Three qubits, and one mode with tilted coupling

With Pauli matrices X, Y, Z and an untruncated oscillator a, in units of a's quantum,
H = Z₁ + Z₂ + Z₃ + a†a + (0.5(X₁ + X₂ + X₃) + 0.25(Z₁ + Z₂ + Z₃))(a + a†).
Bound the ground energy E from below, by sums of squares and by constraints on the ground state's moments.

Bounds are rounded outwards (lower ones down, upper ones up). Gaps and percentages come from the printed numbers.

H is real and commutes with permutations of the qubits. A Ritz state with up to 20 quanta gives E ≤ −4.69488026, which is S ≈ 1.69 below the uncoupled level at −3.000. Dropping the square A†A with A = 0.5(X₁ + X₂ + X₃) + 0.25(Z₁ + Z₂ + Z₃) + a leaves −0.9375 + Z₁ + Z₂ + Z₃ − 0.5(X₁X₂ + X₁X₃ + X₂X₃) − 0.25(X₁Z₂ + Z₁X₂ + X₁Z₃ + Z₁X₃ + X₂Z₃ + Z₂X₃) − 0.125(Z₁Z₂ + Z₁Z₃ + Z₂Z₃), so E ≥ −4.8678, a gap of 0.10 S.

Any other squares A†A may be dropped too, if what remains acts on the qubits alone. Letting A combine a, a† and qubit operators of the same symmetry gives −4.7015, closing 96% of that gap. Further terms in A, the best pair first, with the runners-up in brackets:
(X₁X₂a + X₁X₃a + X₂X₃a) and (X₁X₂a† + X₁X₃a† + X₂X₃a†): −4.6982, 98% closed (in their place, the pair with X₁X₂X₃a would reach about −4.6990 and that with (Z₁Z₂a + Z₁Z₃a + Z₂Z₃a) −4.6997).
(X₁a + X₂a + X₃a) and (X₁a† + X₂a† + X₃a†): −4.69501, 99.9% closed (in their place, the pair with X₁X₂X₃a would reach about −4.69511 and that with (Z₁Z₂a + Z₁Z₃a + Z₂Z₃a) −4.69801).

Pruned and rounded, such a certificate is H = R + Σ Qᵢⱼvᵢ†vⱼ, with Q positive semidefinite and given by its lower triangle:
v = (1, X₁ + X₂ + X₃, i(Y₁ + Y₂ + Y₃), Z₁ + Z₂ + Z₃, a, a†),
Q = [0.248; −0.119, 0.309; 0.233, −0.201, 0.252; 0.205, 0.026, 0.149, 0.233; 0.087, 0.442, −0.088, 0.314, 0.967; −0.087, 0.058, −0.088, −0.064, 0, 0.033].
Expanding reproduces H's terms with oscillators, here up to adjoints and relabelling:
X₁a: 0.442 + 0.058 = 0.5
Z₁a: 0.314 − 0.064 = 0.25
a†a: 0.967 + 0.033 = 1
a: 0.087 − 0.087 = 0
iY₁a: 0.088 − 0.088 = 0
What remains is R = −2.663 − 0.06(X₁ + X₂ + X₃) + 0.188(Z₁ + Z₂ + Z₃) − 0.618(X₁X₂ + X₁X₃ + X₂X₃) − 0.052(X₁Z₂ + Z₁X₂ + X₁Z₃ + Z₁X₃ + X₂Z₃ + Z₂X₃) − 0.504(Y₁Y₂ + Y₁Y₃ + Y₂Y₃) − 0.466(Z₁Z₂ + Z₁Z₃ + Z₂Z₃), whose lowest eigenvalue gives E ≥ −4.729. This short version closes 80% of the first gap.

Allowing every A that is linear in the oscillator is the same as minimizing ⟨H⟩ over moments of degree 2 with all ⟨A†A⟩ ≥ 0, and gives −4.69488039. An eigenstate also has ⟨[H, O]⟩ = 0.
A ground state has ⟨O†[H, O]⟩ ≥ 0 as well, since O cannot lower its energy. One case limits the fourth moment:
O = a²: ⟨X₁a†²a + X₂a†²a + X₃a†²a + 0.5(Z₁a†²a + Z₂a†²a + Z₃a†²a) + 2a†²a²⟩ ≤ 0.

In the table O runs over the products whose commutator fits the degree, and ⟨Oᵢ†[H, Oⱼ]⟩ is a positive matrix. A row keeps the bound from a subset of its constraints if that came out higher.
constraints | moments | lower bound | gap/S | time
degree 2: squares | 65 | −4.69488039 | 7.7e-8 | 20 ms
and [H, O] | 65 | −4.69488032 | 3.6e-8 | 20 ms
and O†[H, O] | 65 | −4.69488032* | 3.6e-8 | 0.1 s
degree 4: squares alone | 158 | −4.69488039 | 7.7e-8 | 80 ms
and O†[H, O] for O = a² | 158 | −4.69488035 | 5.3e-8 | 0.1 s
and [H, O] | 158 | −4.69488027* | 5.9e-9 | 0.1 s
and O†[H, O] | 158 | −4.69488027* | 5.9e-9 | 4 s
*Proved, but the solver was too inaccurate to tell whether these constraints give more.
Squares of degree 4 alone gain nothing, as their quartic terms cannot cancel. The solver's residuals are bounded with the ground state's ‖aᵏψ‖ ≤ 2.25ᵏ, which follows from taking those powers for O. Maximizing ⟨H⟩ under the last row's constraints gives E ≤ −4.6892 with no trial state.

With ⟨H⟩ held below the Ritz bound, the sixth row encloses these moments of the equal mixture of ground states:
moment | first row's optimum (uncertified) | proved
⟨Z₁⟩ | −0.765 | [−0.7655, −0.7654]
⟨X₁a⟩ | −1.011 | [−1.0108, −1.0107]
⟨Z₁a⟩ | −1.142 | [−1.1423, −1.1422]
⟨a²⟩ | 2.373 | [2.3727, 2.3728]
⟨a†a⟩ | 2.347 | [2.3469, 2.3470]